Is Seidl's plan optimal for four electrons with a softened Coulomb repulsion?

On a continuous line, the unit cells from x = 0 to 8 have constant densities ρ = A 0.8, B 0.55, C 0.2, D 0.3, E 0.7, F 0.8, G 0.45, H 0.2. Pairs at distance d repel with w = 1/√(d² + 6.25). V is the least mean repulsion of any plan, a joint distribution of the 4 positions with density ρ.

Bounds on V are rounded outwards (lower ones down, upper ones up), and percentages come from the printed numbers. Numbers after “at least” are rounded down, and those after “within” up, as is the constant κ.

With ∫xρ = 14.75 and ∫x²ρ ≈ 75.333, the mean d² of a pair is at most (2/3)(75.333 − 217.563/4) ≈ 13.96, which would need a fixed centre of mass. As w is falling and convex in d², V ≥ 1.334.

The running totals of ρ are 0.8, 1.35, 1.55, 1.85, 2.55, 3.35, 3.8, 4. Seidl's plan puts particles where they reach t, t + 1, t + 2 and t + 3, for t uniform in (0, 1), moving linearly through
t | positions | repulsion, at the unrounded positions
0 | 0, 1.36, 4.21, 5.56 | 1.540
0.35 | 0.44, 2, 4.71, 6 | 1.544
0.55 | 0.69, 3, 5, 6.44 | 1.547
0.8 | 1, 3.83, 5.31, 7 | 1.543
0.85 | 1.09, 4, 5.38, 7.25 | 1.527
1 | 1.36, 4.21, 5.56, 8 | 1.468
Integrating over t gives V ≤ 1.535989. The plan would be optimal if w were convex in d, but w is concave below d ≈ 1.77. The tangent at d = 3.19 stays under w down to 0, and using it on that stretch makes w convex and gives V ≥ 1.505484. The two differ because neighbours come within 1.29.

A plan on cell centres becomes a continuous one, with the same distances, when all particles slide together across their cells. This one gives V ≤ 1.546:
probability | cells | d | repulsion, rounded
0.15 | ABEG | 1, 4, 6, 3, 5, 2 | 0.3714 + 0.2120 + 0.1538 + 0.2561 + 0.1789 + 0.3123 = 1.4845
0.05 | ACEG | 2, 4, 6, 2, 4, 2 | 0.3123 + 0.2120 + 0.1538 + 0.3123 + 0.2120 + 0.3123 = 1.5147
0.15 | ACFF | 2, 5, 5, 3, 3, 0 | 0.3123 + 0.1789 + 0.1789 + 0.2561 + 0.2561 + 0.4000 = 1.5823
0.2 | ADEG | 3, 4, 6, 1, 3, 2 | 0.2561 + 0.2120 + 0.1538 + 0.3714 + 0.2561 + 0.3123 = 1.5617
0.05 | ADFG | 3, 5, 6, 2, 3, 1 | 0.2561 + 0.1789 + 0.1538 + 0.3123 + 0.2561 + 0.3714 = 1.5286
0.05 | ADFH | 3, 5, 7, 2, 4, 2 | 0.2561 + 0.1789 + 0.1345 + 0.3123 + 0.2120 + 0.3123 = 1.4061
0.15 | AEEH | 4, 4, 7, 0, 3, 3 | 0.2120 + 0.2120 + 0.1345 + 0.4000 + 0.2561 + 0.2561 = 1.4707
0.2 | BBFF | 0, 4, 4, 4, 4, 0 | 0.4000 + 0.2120 + 0.2120 + 0.2120 + 0.2120 + 0.4000 = 1.6480

For a lower bound, take any plan and round each coordinate up or down at random, independently and without bias, to a mesh of spacing h. That adds a variance of h²/6 on average, so if w″ ≤ κ the repulsion rises by at most κh²/6 for each pair, or κh² in all. Here w″ peaks at d² = 9.375, and κ = 0.013 suffices. Whatever the plan, each cell's weight goes equally to its ends, giving node occupations m. So for any potential u on the nodes, the rounded plan costs at least the mesh bound, Σmu + min(repulsion − Σu), minimized over all their configurations. For h = 1, with an optimal u rounded:
x = 0, 1, 2, 3, 4, 5, 6, 7, 8: m = 0.4, 0.675, 0.375, 0.25, 0.5, 0.75, 0.625, 0.325, 0.1; u = 0.085, 0.199, 0.245, 0.289, 0.325, 0.298, 0.237, 0.109, 0
Rounded down, Σmu is 0.902 and the minimum is 0.6195, with particles at 0, 2, 5 and 6.

Finer meshes, with upper bounds from sliding plans across cells of side h (the best of which stands for V in gap/V), give
h | nodes | mesh bound | κh², rounded up | V ≥ | V ≤ | gap/V | time
1 | 9 | 1.521 | 0.013 | 1.508 | 1.546 | 2.5% | 0.02 s
1/2 | 17 | 1.5296 | 0.0033 | 1.5263 | 1.5348 | 0.55% | 0.02 s
1/4 | 33 | 1.53092 | 0.00082 | 1.53010 | 1.53241 | 0.15% | 0.1 s
1/8 | 65 | 1.53142 | 0.00021 | 1.53121 | 1.53173 | 0.034% | 0.8 s
1/16 | 129 | 1.531520 | 0.000051 | 1.531469 | 1.531595 | 0.0082% | 9 s

In the finest mesh plan, particles can coincide, and the centre of mass has variance 0.17, against 0.35 in Seidl's. A particle's mean distance to its nearest neighbour, by its cell, is (uncertified)
cell | A | B | C | D | E | F | G | H
Seidl's plan | 1.93 | 1.98 | 1.90 | 1.69 | 1.34 | 1.40 | 1.48 | 2.06
mesh plan | 2.40 | 1.05 | 2.03 | 1.53 | 0.92 | 0.73 | 1.78 | 2.64

The best of these bounds are 1.531469 ≤ V ≤ 1.531595, so Seidl's plan is too high by at least 0.28%. Changing the range in w = 1/√(d² + s), and taking the better of the mesh h = 1/8 and the bounds from Seidl's plan:
s | V ≥ | V ≤ | Seidl's plan | which is
1 | 2.0992 | 2.0993 | 2.0993 | optimal, as the tangent at d = 1.28 leaves w unchanged at all its distances
2.25 | 1.8914 | 1.8925 | 1.8925 | within 0.059%, but not proved optimal
16 | 1.16058 | 1.16078 | 1.16931 | too high by at least 0.73%
56.25 | 0.72371 | 0.72377 | 0.72726 | too high by at least 0.48%